Raising a lower bound with T1 and T2 operators, a few at a time: one C–H σ bond and one Ge–C σ bond of methylgermane with its C–Ge bond stretched to 3.30 Å

Methylgermane (CH₆Ge, SMILES C[GeH3]), with its C–Ge bond stretched from 1.96 to 3.30 Å. Bond lengths in Å: C–H4 1.09. We keep 4 electrons in 4 localized RHF/def2-SVP orbitals, and freeze the other 40. Filled in the mean field: 1 = σ(C–H4), 2 = σ(C–Ge). Empty: 3 = σ*(C–Ge), 4 = σ*(C–H4).

Let a_p and b_p remove an up and a down electron from orbital p, and E_pq = a_p†a_q + b_p†b_q. Then H = Σ h_pq E_pq + ½ Σ (pq|rs) (E_pq E_rs − δ_qr E_ps) is defined by these rounded integrals, with h_pq = h_qp and (pq|rs) = (qp|rs) = (rs|pq). Any others are set to zero. That can drop small repulsion integrals, apart from their mean field, which we add to h. With that and the rounding, this H is only a model of the active space. Energies are in millihartree.
h11 = −1984, h22 = −1297, h33 = −1156, h44 = −1101, h12 = −47, h13 = −18, h14 = −104, h23 = −303, h24 = −36, h34 = −39
(11|11) = 699, (11|22) = 315, (11|33) = 324, (11|44) = 633, (22|22) = 369, (22|33) = 354, (22|44) = 312, (33|33) = 366, (33|44) = 324, (44|44) = 627
(12|12) = 16, (13|13) = 19, (14|14) = 151, (23|23) = 128, (24|24) = 13, (34|34) = 16
(11|12) = −3, (11|13) = −7, (11|14) = 3, (11|23) = 138, (11|24) = 25, (11|34) = 5, (22|12) = 17, (22|13) = 16, (22|14) = 55, (22|23) = 44, (22|34) = 2, (33|12) = 13, (33|13) = 12, (33|14) = 68, (33|23) = 48, (44|12) = −5, (44|13) = −8, (44|14) = −8, (44|23) = 138, (44|24) = 20
(12|13) = 17, (12|14) = 14, (12|23) = 7, (12|24) = 9, (12|34) = 12, (13|14) = 9, (13|23) = 3, (13|24) = 10, (13|34) = 14, (14|23) = 44, (14|24) = −10, (14|34) = −7, (23|24) = 3, (23|34) = −3, (24|34) = 14

E₀ is the lowest energy of this finite-basis H for 4 electrons with total spin 0. ⟨H⟩ is linear in the moments γ_pq = ⟨E_pq⟩ and Γ(pq|rs) = ⟨E_pq E_rs⟩ − δ_qr γ_ps, the spin-free one- and two-electron reduced density matrices (RDMs). As H is real, we can take the state to be real, with γ_pq = γ_qp and Γ(pq|rs) = Γ(rs|pq) = Γ(qp|sr). Minimizing ⟨H⟩ over all values of the moments that meet a chosen set of necessary conditions is a semidefinite program, and gives a lower bound (the variational 2-RDM method, or bootstrap).

Our operators are the excitations E_pq, the triplet excitations M_pq = √6 b_p†a_q, the singlet pairs S_pq = b_q a_p + b_p a_q, the triplet pairs T_pq = √6 a_q a_p, the hole pairs S† and T†, and c_p = √2 a_p and c†. The square roots only clear fractions. Averaging a state over all directions of its spin leaves γ and Γ unchanged, so we always do so, for trial states too. Then γ and Γ determine the averages of our operators' products, through ⟨a_p†a_q⟩ = γ_pq/2, ⟨a_p†b_r†b_s a_q⟩ = [2Γ(pq|rs) + Γ(ps|rq)]/6 and ⟨a_p†a_r†a_s a_q⟩ = [Γ(pq|rs) − Γ(ps|rq)]/6, and the same with a and b exchanged.

The N-representability conditions that we impose are:
- Sum rules, two for the number of electrons and one for the total spin: Σ γ_pp = 4, Σ_r Γ(pq|rr) = 3γ_pq and Σ_r Γ(pr|rq) = 0.
- The square O†O has ⟨O†O⟩ ≥ 0 for every real combination O of the operators in a chosen basis, so that their moment matrix ⟨A†B⟩ is positive semidefinite. It has a block for each type of operator, and the constant 1 counts as type E. Complete blocks give the P (S, T), Q (S†, T†) and G (E, M) conditions.

For a cubic operator O, the three-body terms cancel in the anticommutator {O†, O} = O†O + OO†, which we take as its square. So ⟨{O†, O}⟩ ≥ 0 is one more condition on the same moments (Erdahl). Cubic operators in the basis get blocks of their own, with entries ⟨{A†, B}⟩. The blocks Ec and Ma hold the products E_pq c_r (spin 1/2) and M_pq a_r (spin 3/2), and if complete they give the T2 condition. Sc and Ta hold S_pq c_r (spin 1/2) and T_pq a_r (spin 3/2), and give T1. Not all are independent, as S_pq c_r + S_qr c_p + S_rp c_q = 0.

This H is small enough to diagonalize, so we do that first. To make a trial state, we take the main kets of the exact lowest state, and optimize and round their amplitudes. This trial state, which we don't normalize, gives an upper bound. In its kets, pq creates the singlet pair a_p†b_q† + a_q†b_p†, and pp creates a_p†b_p†.
ψ = 1000|11 22⟩ − 357|11 33⟩ − 88|22 44⟩ + 33|33 44⟩ + 18|12 34⟩ − 17|11 34⟩ − 10|22 33⟩ − 9|14 23⟩ − 8|12 44⟩ − 8|22 34⟩ − 7|12 33⟩ + 6|14 33⟩ − 5|11 44⟩ − 5|13 22⟩ + 5|24 33⟩ + 3|13 44⟩
Its energy is U ≈ −4328.942, and its correlation energy, counted from its first ket, is 63. The orbitals hold 1.98, 1.77, 0.23 and 0.02 electrons. By the gap we mean U minus the lower bound, and by a gain or loss a rise or fall of the lower bound. We also use E₀ to judge our progress and decide when to stop.

We start with every linear and quadratic operator in the basis. The bound is then −4330.256.

At each step we look for single operators or small groups that would rule out the current minimizer, and shortlist them, mainly by cheap estimates that use ψ. We try each candidate by solving again, and keep the one that raises the bound most per operator. Those that we show or work through are picked afterwards: the winner, and a sample that favours large gains and violations. Choices are made before rounding, and ties or very near ties are broken arbitrarily. Gains, losses and computed bounds follow from the rounded gaps, so a very small gain or loss shows as zero. Moments, matrix entries, weights and other diagnostics are each rounded from unrounded values, so they can disagree in the last digits, or show as zero when small. Numbers are computed in floating point unless they are called proved. Proved bounds are rounded outwards, and the windows between them come from the printed numbers, as do percentages. By the minimizer we mean the optimal moments, taken near their analytic centre if they aren't unique.

The dual solution is a certificate: it writes ⟨H⟩ as the bound plus nonnegative terms, such as weighted squares. A term's slack is its value in ψ, so the slacks add up to the gap and show where the bound, or ψ, falls short. In a tight certificate, an operator's square can therefore have a large weight only if the operator nearly annihilates ψ. A certificate's split into squares isn't unique, so squares that we quote in different places can come from different splits. If a square averages to −v at the minimizer, forcing it up to zero should raise the bound by about kv²/2, where k is its stiffness. A new operator often gains more than that, since it allows other squares too. One extra solve gives the stiffness of every square: 1/k = gᵀ(∇²Φ)⁻¹g, where g is the gradient of that average with respect to the independent moments, and Φ = −μ Σ log det is the interior-point solver's barrier, summed over the blocks and scalar inequalities, at the central path's point with μ = gap/200.

Step 1. The gap is 1.314. We try 22 candidates, and show 9.
Slack in each block or other part of the certificate, leaving out any that rounds to zero: E 0.57, M 0.33, S 0.17, S† 0.08, T 0.08, T† 0.08.
(a) The minimizer has Γ(33|44) = 0.012 (0.007 in ψ). For A = E42c3,
⟨{A†, A}⟩ = 2γ44 + Γ(22|33) + 2Γ(24|42) − Γ(33|44) = −0.00054
So O = A has ⟨{O†, O}⟩ = −0.00054, against 0.0020 in ψ.
Adding E42c3 would give the enlarged matrix the lowest eigenvalue −0.00054, whose eigenvector's square has stiffness 36000, which suggests a gain of 0.005. It gains 0.006.
(b) The minimizer has Γ(12|12) = 0.017 (0.008 in ψ; coefficient 16 in ⟨H⟩, counting every term with this moment) and Γ(12|34) = −0.047 (−0.034 in ψ; coefficient 24 in ⟨H⟩). For A = S12c3, B = S11c4 and C = S22c4,
⟨{A†, A}⟩ = 4 − 2γ11 − 2γ22 − 2γ33 + 2Γ(11|22) + Γ(11|33) + 2Γ(12|21) + Γ(22|33) = 0.004
⟨{A†, B}⟩ = 2Γ(12|43) = −0.002, ⟨{B†, B}⟩ = 8 − 8γ11 − 4γ44 + 4Γ(11|11) + 4Γ(11|44) = 0.002
⟨{A†, C}⟩ = 2Γ(12|34) = −0.094, ⟨{B†, C}⟩ = 4Γ(12|12) = 0.070, ⟨{C†, C}⟩ = 8 − 8γ22 − 4γ44 + 4Γ(22|22) + 4Γ(22|44) = 0.94
So O = A − 0.8B + 0.2C has ⟨{O†, O}⟩ = −0.014, against 0.013 in ψ.
Adding S11c4, S12c3 and S22c4 would give eigenvalue −0.010 and stiffness 8200, so we expect 0.41. They gain 0.307, though none of them helps alone.
(c) The minimizer has Γ(12|34) = −0.047 (−0.034 in ψ; coefficient 24 in ⟨H⟩) and Γ(12|12) = 0.017 (0.008 in ψ; coefficient 16 in ⟨H⟩). For A = M22a3, B = M21a4 and C = M12a4,
⟨{A†, A}⟩ = 3γ22 − 3Γ(22|22) − Γ(22|33) − 2Γ(23|32) = 0.000
⟨{A†, B}⟩ = Γ(12|43) − Γ(13|42) = 0.000, ⟨{B†, B}⟩ = 3γ22 − 2Γ(11|22) + Γ(11|44) − Γ(12|21) − Γ(14|41) − 2Γ(22|44) − Γ(24|42) = 0.002
⟨{A†, C}⟩ = −2Γ(12|34) − Γ(14|32) = 0.061, ⟨{B†, C}⟩ = −3Γ(12|12) = −0.05, ⟨{C†, C}⟩ = 3γ11 − 2Γ(11|22) − 2Γ(11|44) − Γ(12|21) − Γ(14|41) + Γ(22|44) − Γ(24|42) = 0.71
So O = A − 0.7B − 0.1C has ⟨{O†, O}⟩ = −0.011, against 0.0020 in ψ.
Adding M12a4, M21a4 and M22a3 would give eigenvalue −0.0081 and stiffness 18000, so we expect 0.59. They gain 0.442, though none of them helps alone.
Gains from other candidates: M11a4, M12a3 and M21a3 → 0.398; M11a4 and M21a3 → 0.154; S11c3, S12c4 and S22c3 → 0.279; S13c2 → 0.020; S24c1 → 0.020; S24c3 → 0.015.
We keep M12a4, M21a4 and M22a3. To see why M22a3 and M12a4 go together, note that (M22a3)†|12 34⟩ = −(M12a4)†|11 33⟩. These kets have amplitudes 18 and −357 in ψ, so they cancel in the adjoint of M22a3 − 0.05 M12a4. Its square averages to 0.0018 in ψ, against 0.0041 for M22a3 alone. The new certificate has M12a4 in the square of M22a3 − 0.65 M21a4 − 0.1 M12a4, with weight 63.

Step 2. The gap is 0.872. We try 28 candidates, and show 8.
Slack by part: E 0.35, M 0.14, S 0.09, S† 0.05, T 0.05, T† 0.05, Ma 0.14.
(a) The minimizer has Γ(12|34) = −0.047 (−0.034 in ψ; coefficient 24 in ⟨H⟩). For A = M22a3, B = M12a4 and C = M41a2,
⟨{A†, A}⟩ = 3γ22 − 3Γ(22|22) − Γ(22|33) − 2Γ(23|32) = 0.0055
⟨{A†, B}⟩ = −2Γ(12|34) − Γ(14|32) = 0.062, ⟨{B†, B}⟩ = 3γ11 − 2Γ(11|22) − 2Γ(11|44) − Γ(12|21) − Γ(14|41) + Γ(22|44) − Γ(24|42) = 0.70
⟨{A†, C}⟩ = 2Γ(13|24) + Γ(14|23) = −0.144, ⟨{B†, C}⟩ = 3Γ(14|14) = −0.53, ⟨{C†, C}⟩ = 3γ44 + Γ(11|22) − 2Γ(11|44) − Γ(12|21) − Γ(14|41) − 2Γ(22|44) − Γ(24|42) = 5.29
So O = A − 0.07B + 0.02C has ⟨{O†, O}⟩ = −0.0019, against 0.0015 in ψ.
Adding M41a2 would give eigenvalue −0.0023 and stiffness 47000, so we expect 0.12. It gains 0.127.
(b) The minimizer has Γ(34|43) = −0.006 (0.000 in ψ; coefficient 16 in ⟨H⟩) and Γ(22|44) = 0.023 (0.030 in ψ). For A = S34c2 and B = S33c1,
⟨{A†, A}⟩ = 4 − 2γ22 − 2γ33 − 2γ44 + Γ(22|33) + Γ(22|44) + 2Γ(33|44) + 2Γ(34|43) = 0.0038
⟨{A†, B}⟩ = 2Γ(12|34) = −0.094, ⟨{B†, B}⟩ = 8 − 4γ11 − 8γ33 + 4Γ(11|33) + 4Γ(33|33) = 0.94
So O = A + 0.1B has ⟨{O†, O}⟩ = −0.0056, against 0.0053 in ψ.
Adding S33c1 and S34c2 would give eigenvalue −0.0056 and stiffness 4600, so we expect 0.072. They gain 0.044, though neither helps alone.
(c) The minimizer has Γ(12|34) = −0.047 (−0.034 in ψ; coefficient 24 in ⟨H⟩) and Γ(33|33) = 0.230 (0.226 in ψ). For A = M31a3, B = M32a4 and C = M23a4,
⟨{A†, A}⟩ = 3γ33 − Γ(11|33) − 2Γ(13|31) − 3Γ(33|33) = 0.004
⟨{A†, B}⟩ = Γ(12|34) − Γ(14|32) = −0.080, ⟨{B†, B}⟩ = 3γ33 − 2Γ(22|33) + Γ(22|44) − Γ(23|32) − Γ(24|42) − 2Γ(33|44) − Γ(34|43) = 0.702
⟨{A†, C}⟩ = Γ(13|24) + 2Γ(14|23) = −0.186, ⟨{B†, C}⟩ = −3Γ(23|23) = 1.903, ⟨{C†, C}⟩ = 3γ22 − 2Γ(22|33) − 2Γ(22|44) − Γ(23|32) − Γ(24|42) + Γ(33|44) − Γ(34|43) = 5.29
So O = A + 0.5B − 0.14C has ⟨{O†, O}⟩ = −0.011, against 0.0046 in ψ.
Adding M23a4, M31a3 and M32a4 would give eigenvalue −0.0088 and stiffness 3800, so we expect 0.15. They gain 0.145, and separately they gain 0.021, 0.013 and 0.029.
Gains from other candidates: M12a3 → 0.035; M21a3 → 0.041; M32a4 → 0.029; M43a4 → 0.003; S22c1, S33c1 and S34c2 → 0.072.
We keep M41a2, which takes two electrons from σ(C–H4) and σ(C–Ge) and puts one into σ*(C–H4).

Step 3. The gap is 0.745. We try 26 candidates, and show 10.
Terms with most slack, taking at most one from each block: the square of E22 + 0.99 E33 − 0.87 E23 − 1.99 + … with weight 119 has 0.18; the square of M21a4 − 0.31 M22a3 + 0.05 M12a4 with weight 40 has 0.07.
(a) The minimizer has γ33 = 0.2307 (0.2288 in ψ) and Γ(22|44) = 0.026 (0.030 in ψ). For A = S23c4 and B = S33c1,
⟨{A†, A}⟩ = 4 − 2γ22 − 2γ33 − 2γ44 + 2Γ(22|33) + Γ(22|44) + 2Γ(23|32) + Γ(33|44) = 0.0027
⟨{A†, B}⟩ = 2Γ(14|32) = 0.066, ⟨{B†, B}⟩ = 8 − 4γ11 − 8γ33 + 4Γ(11|33) + 4Γ(33|33) = 0.94
So O = A − 0.07B has ⟨{O†, O}⟩ = −0.0019, against 0.0021 in ψ.
Adding S23c4 and S33c1 would give eigenvalue −0.0019 and stiffness 18000, so we expect 0.032. They gain 0.028, though neither helps alone.
(b) The minimizer has Γ(33|33) = 0.2294 (0.2261 in ψ) and Γ(12|33) = 0.002 (0.007 in ψ; coefficient 26 in ⟨H⟩). For A = M33a4 and B = M21a4,
⟨{A†, A}⟩ = 3γ33 − 3Γ(33|33) − Γ(33|44) − 2Γ(34|43) = −0.0002
⟨{A†, B}⟩ = −Γ(12|33) − 2Γ(13|32) = 0.0023, ⟨{B†, B}⟩ = 3γ22 − 2Γ(11|22) + Γ(11|44) − Γ(12|21) − Γ(14|41) − 2Γ(22|44) − Γ(24|42) = 0.0007
So O = A − 0.8B has ⟨{O†, O}⟩ = −0.0034, against 0.0021 in ψ.
Adding M33a4 would give eigenvalue −0.0024 and stiffness 8500, so we expect 0.024. It gains 0.023.
(c) The minimizer has Γ(24|42) = −0.0135 (−0.0156 in ψ; coefficient 13 in ⟨H⟩). For A = M21a4 and B = M31a2,
⟨{A†, A}⟩ = 3γ22 − 2Γ(11|22) + Γ(11|44) − Γ(12|21) − Γ(14|41) − 2Γ(22|44) − Γ(24|42) = 0.0007
⟨{A†, B}⟩ = −3Γ(23|24) = 0.103, ⟨{B†, B}⟩ = 3γ33 + Γ(11|22) − 2Γ(11|33) − Γ(12|21) − Γ(13|31) − 2Γ(22|33) − Γ(23|32) = 5.28
So O = A − 0.02B has ⟨{O†, O}⟩ = −0.0013, against 0.0013 in ψ.
Adding M31a2 would give eigenvalue −0.0020 and stiffness 52000, so we expect 0.10. It gains 0.084.
Gains from other candidates: M11a2 → 0.002; M12a3 → 0.060; M21a2 → 0.016; M21a3 → 0.061; M22a4 → 0.027; M31a3 → 0.013; M41a4 → 0.031.
We keep M31a2, which takes two electrons from σ(C–H4) and σ(C–Ge) and puts one into σ*(C–Ge). Note that M21a4|11 34⟩ = −M31a2|11 22⟩. These kets have amplitudes −17 and 1000 in ψ, so they cancel in M21a4 − 0.017 M31a2. Its square averages to 0.0012 in ψ, against 0.0027 for M21a4 alone. The new certificate has M31a2 in the square of M21a4 + 0.08 M22a3 + 0.03 M12a4 − 0.016 M31a2 + …, with weight 65.

Step 4. The gap is 0.661. We try 26 candidates, and show 12.
(a) The minimizer has Γ(11|24) = −0.014 (0.000 in ψ; coefficient 50 in ⟨H⟩) and Γ(12|41) = 0.005 (−0.001 in ψ; coefficient 28 in ⟨H⟩). For A = M21a2, B = M21a4 and C = M32a4,
⟨{A†, A}⟩ = 3γ22 − Γ(11|22) − 2Γ(12|21) − 3Γ(22|22) = −0.0004
⟨{A†, B}⟩ = Γ(11|24) − Γ(12|41) − 3Γ(22|24) = −0.0023, ⟨{B†, B}⟩ = 3γ22 − 2Γ(11|22) + Γ(11|44) − Γ(12|21) − Γ(14|41) − 2Γ(22|44) − Γ(24|42) = 0.002
⟨{A†, C}⟩ = Γ(12|34) + 2Γ(14|32) = 0.023, ⟨{B†, C}⟩ = −3Γ(12|32) = 0.026, ⟨{C†, C}⟩ = 3γ33 − 2Γ(22|33) + Γ(22|44) − Γ(23|32) − Γ(24|42) − 2Γ(33|44) − Γ(34|43) = 0.71
So O = A + 0.7B − 0.06C has ⟨{O†, O}⟩ = −0.0050, against 0.0024 in ψ.
Adding M21a2 and M32a4 would give eigenvalue −0.0045 and stiffness 3900, so we expect 0.039. They gain 0.084, and separately they gain 0.017 and 0.049.
(b) The minimizer has Γ(11|24) = −0.014 (0.000 in ψ; coefficient 50 in ⟨H⟩) and Γ(12|41) = 0.005 (−0.001 in ψ; coefficient 28 in ⟨H⟩). For A = M21a2 and B = M21a4,
⟨{A†, A}⟩ = 3γ22 − Γ(11|22) − 2Γ(12|21) − 3Γ(22|22) = −0.0004
⟨{A†, B}⟩ = Γ(11|24) − Γ(12|41) − 3Γ(22|24) = −0.0023, ⟨{B†, B}⟩ = 3γ22 − 2Γ(11|22) + Γ(11|44) − Γ(12|21) − Γ(14|41) − 2Γ(22|44) − Γ(24|42) = 0.0021
So O = A + 0.6B has ⟨{O†, O}⟩ = −0.0024, against 0.0027 in ψ.
Adding M21a2 would give eigenvalue −0.0028 and stiffness 3700, so we expect 0.015. It gains 0.017.
(c) The minimizer has Γ(14|32) = 0.033 (0.028 in ψ; coefficient 88 in ⟨H⟩) and γ33 = 0.2303 (0.2288 in ψ). For A = S23c4, B = S33c1 and C = S22c1,
⟨{A†, A}⟩ = 4 − 2γ22 − 2γ33 − 2γ44 + 2Γ(22|33) + Γ(22|44) + 2Γ(23|32) + Γ(33|44) = 0.0030
⟨{A†, B}⟩ = 2Γ(14|32) = 0.0654, ⟨{B†, B}⟩ = 8 − 4γ11 − 8γ33 + 4Γ(11|33) + 4Γ(33|33) = 0.948
⟨{A†, C}⟩ = 2Γ(14|23) = −0.153, ⟨{B†, C}⟩ = 4Γ(23|23) = −2.53, ⟨{C†, C}⟩ = 8 − 4γ11 − 8γ22 + 4Γ(11|22) + 4Γ(22|22) = 7.03
So O = A − 0.25B − 0.07C has ⟨{O†, O}⟩ = −0.0031, against 0.0011 in ψ.
Adding S22c1, S23c4 and S33c1 would give eigenvalue −0.0029 and stiffness 11000, so we expect 0.046. They gain 0.044, though none of them helps alone.
Gains from other candidates: M11a2, M21a2 and M32a4 → 0.106; M11a3 → 0.003; M12a3 → 0.021; M21a3, M22a4 and M33a4 → 0.140; M32a3 → 0.023; M32a4 → 0.049; M41a4 → 0.040; M43a4 → 0.003; S24c3 → 0.000.
We keep M32a4, which takes two electrons from σ(C–Ge) and σ*(C–H4) and puts one into σ*(C–Ge). The new certificate has M32a4 in the square of M21a4 − 0.64 M22a3 + 0.07 M12a4 − 0.018 M32a4 + …, with weight 79, and its cross terms with M32a4 supply 8.7 of the coefficient 14 of Γ(12|32) in ⟨H⟩.

Step 5. The gap is 0.612. We try 25 candidates, and show 10.
Slack by part: E 0.29, M 0.05, S 0.04, S† 0.05, T 0.05, T† 0.05, Ma 0.08.
(a) The minimizer has Γ(33|33) = 0.2282 (0.2261 in ψ) and Γ(23|34) = −0.0004 (0.0004 in ψ; coefficient −6 in ⟨H⟩). For A = M31a3, B = M21a4 and C = M32a4,
⟨{A†, A}⟩ = 3γ33 − Γ(11|33) − 2Γ(13|31) − 3Γ(33|33) = 0.0073
⟨{A†, B}⟩ = −2Γ(23|34) − Γ(24|33) = 0.0013, ⟨{B†, B}⟩ = 3γ22 − 2Γ(11|22) + Γ(11|44) − Γ(12|21) − Γ(14|41) − 2Γ(22|44) − Γ(24|42) = 0.0023
⟨{A†, C}⟩ = Γ(12|34) − Γ(14|32) = −0.074, ⟨{B†, C}⟩ = −3Γ(12|32) = 0.011, ⟨{C†, C}⟩ = 3γ33 − 2Γ(22|33) + Γ(22|44) − Γ(23|32) − Γ(24|42) − 2Γ(33|44) − Γ(34|43) = 0.71
So O = A − 0.6B + 0.1C has ⟨{O†, O}⟩ = −0.0025, against 0.0053 in ψ.
Adding M31a3 would give eigenvalue −0.0023 and stiffness 3500, so we expect 0.009. It gains 0.011.
(b) The minimizer has Γ(33|33) = 0.2282 (0.2261 in ψ) and Γ(23|34) = −0.0004 (0.0004 in ψ; coefficient −6 in ⟨H⟩). For A = M33a4, B = M22a4, C = M32a3 and D = M21a3,
⟨{A†, A}⟩ = 3γ33 − 3Γ(33|33) − Γ(33|44) − 2Γ(34|43) = 0.0004
⟨{A†, B}⟩ = −Γ(22|33) − 2Γ(23|32) = −0.0014, ⟨{B†, B}⟩ = 3γ22 − 3Γ(22|22) − Γ(22|44) − 2Γ(24|42) = 0.0087
⟨{A†, C}⟩ = 2Γ(23|34) + Γ(24|33) = −0.0013, ⟨{B†, C}⟩ = −2Γ(23|34) − Γ(24|33) = 0.0013, ⟨{C†, C}⟩ = 3γ33 − Γ(22|33) − 2Γ(23|32) − 3Γ(33|33) = 0.005
⟨{A†, D}⟩ = Γ(12|34) + 2Γ(14|32) = 0.023, ⟨{B†, D}⟩ = Γ(12|34) − Γ(14|32) = −0.074, ⟨{C†, D}⟩ = −3Γ(12|32) = 0.011, ⟨{D†, D}⟩ = 3γ22 − 2Γ(11|22) + Γ(11|33) − Γ(12|21) − Γ(13|31) − 2Γ(22|33) − Γ(23|32) = 0.71
So O = A − 0.8B + 0.5C − 0.1D has ⟨{O†, O}⟩ = −0.0033, against 0.0057 in ψ.
Adding M21a3, M22a4, M32a3 and M33a4 would give eigenvalue −0.0059 and stiffness 3200, so we expect 0.056. They gain 0.221.
Gains from other candidates: M11a2, M21a2, M23a4 and M31a3 → 0.152; M11a4 → 0.029; M21a2 → 0.035; M21a3 and M22a4 → 0.093; M22a4 → 0.004; M32a3 → 0.026; M42a4 → 0.003; S22c1, S22c3, S23c4 and S33c1 → 0.056.
We keep M21a3, M22a4, M32a3 and M33a4. Note that M21a3|11 33⟩ = −M31a2|11 22⟩. These kets have amplitudes −357 and 1000 in ψ, so they cancel in M21a3 − 0.36 M31a2. Its square averages to 0.033 in ψ, against 0.71 for M21a3 alone. The new certificate has M21a3 in the square of M33a4 − 0.71 M22a3 − 0.66 M22a4 − 0.4 M21a3 + 0.12 M31a2 + …, with weight 25, and its cross terms with M21a3 supply 14 of the coefficient 26 of Γ(12|33) in ⟨H⟩.

Step 6. The gap is 0.391. We try 23 candidates.
As a check, we then solve for each operator not yet in block Ma, with these gains: M11a2 → 0.011; M11a3 → 0.050; M11a4 → 0.000; M12a3 → 0.145; M13a4 → 0.017; M21a2 → 0.064; M23a4 → 0.017; M31a3 → 0.003; M31a4 → 0.028; M41a3 → 0.027; M41a4 → 0.024; M42a3 → 0.008; M42a4 → 0.011; M43a4 → 0.050.
And for each not yet in block Sc: S11c2 → 0.000; S11c3 → 0.000; S11c4 → 0.000; S12c3 → 0.000; S12c4 → 0.000; S13c2 → 0.000; S13c4 → 0.000; S14c2 → 0.000; S14c3 → 0.000; S22c1 → 0.000; S22c3 → 0.000; S22c4 → 0.000; S23c1 → 0.000; S23c4 → 0.000; S24c1 → 0.000; S24c3 → 0.002; S33c1 → 0.000; S33c2 → 0.000; S33c4 → 0.000; S34c1 → 0.000; S34c2 → 0.000; S44c1 → 0.000; S44c2 → 0.000; S44c3 → 0.000.
The best of these is also the best of our candidates. We keep M12a3, which takes two electrons from σ(C–Ge) and σ*(C–Ge) and puts one into σ(C–H4). Note that (M12a3)†|11 34⟩ = −(M12a4)†|11 33⟩. These kets have amplitudes −17 and −357 in ψ, so they cancel in the adjoint of M12a3 + 0.048 M12a4. Its square averages to 0.0016 in ψ, against 0.0026 for M12a3 alone. The new certificate has M12a3 in the square of M12a3 − 0.37 M22a4 − 0.29 M33a4 − 0.06 M32a3 + 0.06 M12a4 + …, with weight 93, and its cross terms with M12a3 supply 22 of the coefficient 32 of Γ(13|22) in ⟨H⟩.

Step 7. The gap is 0.246. We try 23 candidates, and show 10.
Slack by part: E 0.113, M 0.026, S 0.031, S† 0.025, Ma 0.051.
Terms with most slack: the square of E14 + 0.21 E23 + 0.11 E32 + 0.09 E41 + … with weight 385 has 0.07; the square of M22a3 − 0.68 M22a4 − 0.53 M21a4 + 0.28 M32a3 + … with weight 58 has 0.028; the square of S34 − 0.88 S33 − 0.34 S14 − 0.3 S22 + … with weight 15 has 0.025.
(a) The minimizer has Γ(11|24) = −0.006 (0.000 in ψ; coefficient 50 in ⟨H⟩) and Γ(12|41) = 0.0018 (−0.0007 in ψ; coefficient 28 in ⟨H⟩). For A = M21a2, B = M21a4, C = M12a4 and D = M32a4,
⟨{A†, A}⟩ = 3γ22 − Γ(11|22) − 2Γ(12|21) − 3Γ(22|22) = 0.0011
⟨{A†, B}⟩ = Γ(11|24) − Γ(12|41) − 3Γ(22|24) = −0.0023, ⟨{B†, B}⟩ = 3γ22 − 2Γ(11|22) + Γ(11|44) − Γ(12|21) − Γ(14|41) − 2Γ(22|44) − Γ(24|42) = 0.0028
⟨{A†, C}⟩ = 3Γ(12|14) = −0.013, ⟨{B†, C}⟩ = −3Γ(12|12) = −0.026, ⟨{C†, C}⟩ = 3γ11 − 2Γ(11|22) − 2Γ(11|44) − Γ(12|21) − Γ(14|41) + Γ(22|44) − Γ(24|42) = 0.72
⟨{A†, D}⟩ = Γ(12|34) + 2Γ(14|32) = 0.022, ⟨{B†, D}⟩ = −3Γ(12|32) = 0.012, ⟨{C†, D}⟩ = 3γ13 − Γ(12|23) − 2Γ(13|22) − 2Γ(13|44) − Γ(14|43) = 0.00, ⟨{D†, D}⟩ = 3γ33 − 2Γ(22|33) + Γ(22|44) − Γ(23|32) − Γ(24|42) − 2Γ(33|44) − Γ(34|43) = 0.72
So O = A + 0.8B + 0.05C − 0.04D has ⟨{O†, O}⟩ = −0.0037, against 0.0016 in ψ.
Adding M21a2 would give eigenvalue −0.0035 and stiffness 5500, so we expect 0.034. It gains 0.045.
(b) The minimizer has γ24 = −0.0025 (0.0002 in ψ; coefficient −72 in ⟨H⟩). For A = S24c3, B = S22c3 and C = S11c3,
⟨{A†, A}⟩ = 4 − 2γ22 − 2γ33 − 2γ44 + Γ(22|33) + 2Γ(22|44) + 2Γ(24|42) + Γ(33|44) = 0.0011
⟨{A†, B}⟩ = −4γ24 + 4Γ(22|24) + 2Γ(24|33) = 0.0032, ⟨{B†, B}⟩ = 8 − 8γ22 − 4γ33 + 4Γ(22|22) + 4Γ(22|33) = 0.0038
⟨{A†, C}⟩ = 4Γ(12|14) = −0.018, ⟨{B†, C}⟩ = 4Γ(12|12) = 0.035, ⟨{C†, C}⟩ = 8 − 8γ11 − 4γ33 + 4Γ(11|11) + 4Γ(11|33) = 0.96
So O = A − 0.8B + 0.05C has ⟨{O†, O}⟩ = −0.0038, against 0.0023 in ψ.
Adding S11c3, S22c3 and S24c3 would give eigenvalue −0.0023 and stiffness 6200, so we expect 0.016. They gain 0.017, though none of them helps alone.
Gains from other candidates: M11a2 → 0.017; M13a4 → 0.016; M23a4 → 0.030; M23a4, M41a3 and M41a4 → 0.103; M41a4 → 0.037; M42a3 → 0.039; M42a4 → 0.017; S22c3 and S24c3 → 0.004.
We keep M21a2, which takes two electrons from σ(C–H4) and σ(C–Ge) and puts one into σ(C–Ge). Note that (M21a2)†|14 23⟩ = (M32a4)†|11 33⟩. These kets have amplitudes −9 and −357 in ψ, so they cancel in the adjoint of M21a2 − 0.025 M32a4. Its square averages to 0.00038 in ψ, against 0.0010 for M21a2 alone. The new certificate has M21a2 in the square of M21a2 + 0.92 M21a4 − 0.8 M22a4 + 0.69 M33a4 + …, with weight 12.

Step 8. The gap is 0.201. We try 20 candidates, and show 10.
(a) The minimizer has Γ(11|33) = 0.4529 (0.4506 in ψ) and Γ(34|43) = 0.0008 (0.0001 in ψ; coefficient 16 in ⟨H⟩). For A = M33a4, B = M31a4, C = M21a3 and D = M31a2,
⟨{A†, A}⟩ = 3γ33 − 3Γ(33|33) − Γ(33|44) − 2Γ(34|43) = 0.00110
⟨{A†, B}⟩ = −3Γ(13|33) + Γ(13|44) − Γ(14|43) = −0.00132, ⟨{B†, B}⟩ = 3γ33 − 2Γ(11|33) + Γ(11|44) − Γ(13|31) − Γ(14|41) − 2Γ(33|44) − Γ(34|43) = 0.0018
⟨{A†, C}⟩ = Γ(12|34) + 2Γ(14|32) = 0.0215, ⟨{B†, C}⟩ = −3Γ(23|43) = −0.0026, ⟨{C†, C}⟩ = 3γ22 − 2Γ(11|22) + Γ(11|33) − Γ(12|21) − Γ(13|31) − 2Γ(22|33) − Γ(23|32) = 0.720
⟨{A†, D}⟩ = Γ(13|24) − Γ(14|23) = 0.0504, ⟨{B†, D}⟩ = Γ(11|24) − Γ(12|41) − Γ(23|34) − 2Γ(24|33) = −0.014, ⟨{C†, D}⟩ = −3Γ(23|23) = 1.896, ⟨{D†, D}⟩ = 3γ33 + Γ(11|22) − 2Γ(11|33) − Γ(12|21) − Γ(13|31) − 2Γ(22|33) − Γ(23|32) = 5.26
So O = A + 0.6B − 0.13C + 0.04D has ⟨{O†, O}⟩ = −0.00079, against 0.00043 in ψ.
Adding M31a4 would give eigenvalue −0.0019 and stiffness 14000, so we expect 0.025. It gains 0.049.
(b) The minimizer has Γ(12|31) = −0.007 (0.000 in ψ; coefficient 34 in ⟨H⟩) and γ23 = 0.006 (0.000 in ψ; coefficient −606 in ⟨H⟩). For A = S13c4, B = S12c4 and C = S14c3,
⟨{A†, A}⟩ = 4 − 2γ11 − 2γ33 − 2γ44 + 2Γ(11|33) + Γ(11|44) + 2Γ(13|31) + Γ(33|44) = 0.00148
⟨{A†, B}⟩ = −2γ23 + 2Γ(11|23) + 2Γ(12|31) + Γ(23|44) = −0.00282, ⟨{B†, B}⟩ = 4 − 2γ11 − 2γ22 − 2γ44 + 2Γ(11|22) + Γ(11|44) + 2Γ(12|21) + Γ(22|44) = 0.0086
⟨{A†, C}⟩ = −2 + γ11 + γ33 + γ44 − Γ(11|33) − Γ(11|44) − Γ(13|31) − Γ(14|41) + Γ(34|43) = 0.00126, ⟨{B†, C}⟩ = γ23 − Γ(11|23) − Γ(12|31) + Γ(24|43) = 0.00213, ⟨{C†, C}⟩ = 4 − 2γ11 − 2γ33 − 2γ44 + Γ(11|33) + 2Γ(11|44) + 2Γ(14|41) + Γ(33|44) = 0.0059
So O = A + 0.4B − 0.4C has ⟨{O†, O}⟩ = −0.00015, against 0.0016 in ψ.
Adding S12c4, S13c4 and S14c3 would give eigenvalue −0.00013 and stiffness 2900, so we expect less than 0.001. They gain 0.000.
Gains from other candidates: M11a2 → 0.010; M11a2 and M11a3 → 0.049; M11a3 → 0.018; M13a4 → 0.016; M23a4 → 0.020; M31a3 → 0.008; M41a3 → 0.033; M42a4 → 0.010.
We keep M31a4, which takes two electrons from σ(C–H4) and σ*(C–H4) and puts one into σ*(C–Ge). Since M31a4 takes an electron from the nearly empty σ*(C–H4), and its adjoint puts an electron into the nearly full σ(C–H4), both nearly annihilate ψ, and its square averages to only 0.0014 there. The new certificate has M31a4 in the square of M22a3 − 0.62 M21a4 − 0.44 M22a4 + 0.43 M31a4 + …, with weight 65, and its cross terms with M31a4 supply 24 of the coefficient 32 of Γ(13|22) in ⟨H⟩.

Step 9. The gap is 0.152. We try 22 candidates, and show 8.
Slack by part: E 0.058, M 0.014, S 0.024, S† 0.024, Ma 0.032.
Terms with most slack: the square of E14 + 0.13 E23 + 0.13 E33 − 0.23 + … with weight 476 has 0.058; the square of S22† + 0.56 S12† + 0.36 S33† + 0.24 S11† + … with weight 42 has 0.019; the square of S33 − 0.86 S34 + 0.34 S22 + 0.3 S14 + … with weight 19 has 0.019.
add | lowest eigenvector of the enlarged matrix | eigenvalue −v | eigenvector's square in ψ | k | kv²/2 | gain
M11a2 | 0.7 M11a2 + 0.6 M22a3 + 0.3 M21a4 + 0.2 M32a3 + … | −0.0020 | 0.00003 | 4600 | 0.009 | 0.010
M11a2, M11a3 | 0.6 M11a3 − 0.5 M11a2 − 0.4 M32a3 − 0.4 M22a3 + … | −0.0034 | 0.00011 | 1500 | 0.009 | 0.026
M11a3 | 0.8 M11a3 − 0.5 M32a3 − 0.3 M31a4 − 0.2 M22a3 + … | −0.0019 | 0.00043 | 4700 | 0.008 | 0.016
M42a3 | 0.5 M42a3 − 0.5 M12a3 + 0.4 M33a4 − 0.4 M22a3 + … | −0.00067 | 0.00015 | 22000 | 0.005 | 0.022
M42a4 | 0.6 M22a3 + 0.5 M32a3 + 0.5 M42a4 + 0.3 M21a4 + … | −0.0013 | 0.00009 | 11000 | 0.009 | 0.010
S11c3, S13c4, S14c2 | 0.8 S13c4 − 0.6 S14c2 + 0.03 S11c3 | −0.00046 | 0.0014 | 3900 | <0.001 | 0.001
S13c4, S14c2, S22c4 | 0.9 S13c4 − 0.4 S14c2 + 0.017 S22c4 | −0.00024 | 0.0013 | 6100 | <0.001 | 0.001
S13c4, S14c2, S44c1 | 0.8 S13c4 − 0.5 S14c2 − 0.4 S44c1 | −0.00022 | 0.0014 | 5100 | <0.001 | 0.001
We keep M42a3, which takes two electrons from σ(C–Ge) and σ*(C–Ge) and puts one into σ*(C–H4). The new certificate has M42a3 in the square of M12a3 − 0.3 M42a3 − 0.27 M33a4 − 0.26 M21a4 + …, with weight 93, and its cross terms with M42a3 supply 111 of the coefficient 136 of Γ(14|33) in ⟨H⟩.

Step 10. The gap is 0.130. We try 14 candidates, and show 7.
add | eigenvector | −v | in ψ | k | kv²/2 | gain
M11a2 | 0.6 M11a2 + 0.5 M22a3 + 0.4 M21a4 + 0.3 M22a4 + … | −0.0012 | 0.00005 | 4900 | 0.004 | 0.007
M11a3 | 0.8 M11a3 − 0.4 M32a3 − 0.3 M31a4 − 0.3 M42a3 + … | −0.0015 | 0.00007 | 6200 | 0.007 | 0.019
M13a4 | 0.7 M22a4 − 0.4 M31a4 − 0.3 M42a3 + 0.009 M13a4 + … | −0.00010 | 0.00015 | 160000 | 0.001 | 0.002
M23a4 | 0.5 M33a4 + 0.5 M22a4 − 0.4 M31a4 − 0.06 M23a4 + … | −0.00024 | 0.000012 | 100000 | 0.003 | 0.004
M41a3 | 0.6 M22a4 + 0.5 M22a3 + 0.4 M42a3 − 0.03 M41a3 + … | −0.00010 | 0.00018 | 160000 | 0.001 | 0.002
M42a4 | 0.5 M32a3 + 0.5 M22a3 + 0.4 M42a4 + 0.4 M21a4 + … | −0.00082 | 0.000085 | 12000 | 0.004 | 0.007
M43a4 | 0.7 M43a4 − 0.4 M42a3 − 0.3 M32a3 − 0.3 M31a4 + … | −0.0010 | 0.00015 | 7500 | 0.004 | 0.019
We keep M11a3, which takes two electrons from σ(C–H4) and σ*(C–Ge) and puts one into σ(C–H4).

Step 11. The gap is 0.111. We try 14 candidates, and show 6.
Terms with most slack: the square of E14 + 0.13 E23 + 0.09 E41 + 0.11 + … with weight 444 has 0.047; the square of S22† + 0.36 S33† + 0.29 S12† + 0.14 S11† + … with weight 67 has 0.018.
add | eigenvector | −v | in ψ | k | kv²/2 | gain
M11a2 | 0.7 M11a2 + 0.6 M11a3 − 0.4 M22a3 + 0.2 M21a4 + … | −0.0013 | 0.00014 | 10000 | 0.008 | 0.013
M13a4 | 0.6 M11a3 − 0.6 M42a3 + 0.3 M22a3 + 0.011 M13a4 + … | −0.00014 | 0.000080 | 87000 | 0.001 | 0.002
M23a4 | 0.6 M11a3 + 0.5 M31a4 − 0.4 M42a3 + 0.05 M23a4 + … | −0.00032 | 0.000059 | 130000 | 0.007 | 0.005
M41a3 | 0.8 M11a3 + 0.4 M32a3 + 0.3 M42a3 − 0.05 M41a3 + … | −0.00057 | 0.00010 | 36000 | 0.006 | 0.015
M41a4 | 0.7 M11a3 − 0.4 M22a3 + 0.4 M31a4 − 0.3 M41a4 + … | −0.00013 | 0.000074 | 54000 | <0.001 | 0.001
M42a4 | 0.5 M11a3 + 0.5 M42a4 + 0.4 M32a3 − 0.4 M22a3 + … | −0.0010 | 0.00009 | 22000 | 0.011 | 0.013
We keep M41a3, which takes two electrons from σ(C–H4) and σ*(C–Ge) and puts one into σ*(C–H4).

With 16 operators added, the bound is −4329.038 and the gap is 0.096. We stop here, because little is left to gain in this way.

To judge what completing one block would gain, we can add up kv²/2 over the negative eigenvectors that it would have at the last minimizer:
block | lowest eigenvalue | Σ kv²/2 | gain
Ec | −0.0016 | 0.078 | 0.072
Ma | −0.0010 | 0.010 | 0.023
Sc | −0.0010 | 0.010 | 0.023
Ta | 0 | 0 | 0.000
Completing every cubic block would leave a gap of 0.024.

Call an orbital full if it holds over 1.5 electrons in ψ, empty if under 0.5, and otherwise half-full. This is what the bound loses when a whole class of operators is taken out of the basis, leaving aside the constant and any linear operators:
block | takes electrons from | puts them into | operators | loss
Ma | empty, full | full | 7 | 0.904
Ma | full, full | full | 1 | 0.036
Ma | full, full | empty | 2 | 0.462
Ma | empty, full | empty | 5 | 0.295
Ma | empty, empty | empty | 1 | 0.043

The sum-of-squares certificate for the conditions that we chose, rounded to rational numbers and verified in exact arithmetic, proves E₀ ≥ −4329.039. These are some of its main squares:
weight | operator | slack
286 | E14 + 0.2 E23 − 0.12 E22 + 0.23 + … | 0.035
145 | M14 − 0.09 M41 − 0.04 M13 − 0.04 M23 + … | 0.015
72 | S22† + 0.36 S33† + 0.31 S12† + 0.11 S11† + … | 0.017
133 | M11a3 + 0.16 M22a4 + 0.12 M22a3 + 0.11 M21a4 + … | 0.003
129 | M12a3 − 0.27 M42a3 − 0.23 M22a4 − 0.17 M32a3 + … | 0.002
92 | M33a4 − 0.3 M21a4 + 0.29 M21a2 + 0.25 M22a4 + … | 0.009
Since M21a4 takes an electron from the nearly empty σ*(C–H4), and its adjoint puts an electron into the nearly full σ(C–H4), both nearly annihilate ψ, and its square averages to only 0.0027 there.

With the trial state, we have proved −4329.039 ≤ E₀ ≤ −4328.942, a window of 0.097, or 0.15% of ψ's correlation energy. Our earlier diagonalization gave E₀ ≈ −4328.966, so the lower bound is off by 0.073 and the upper by 0.024.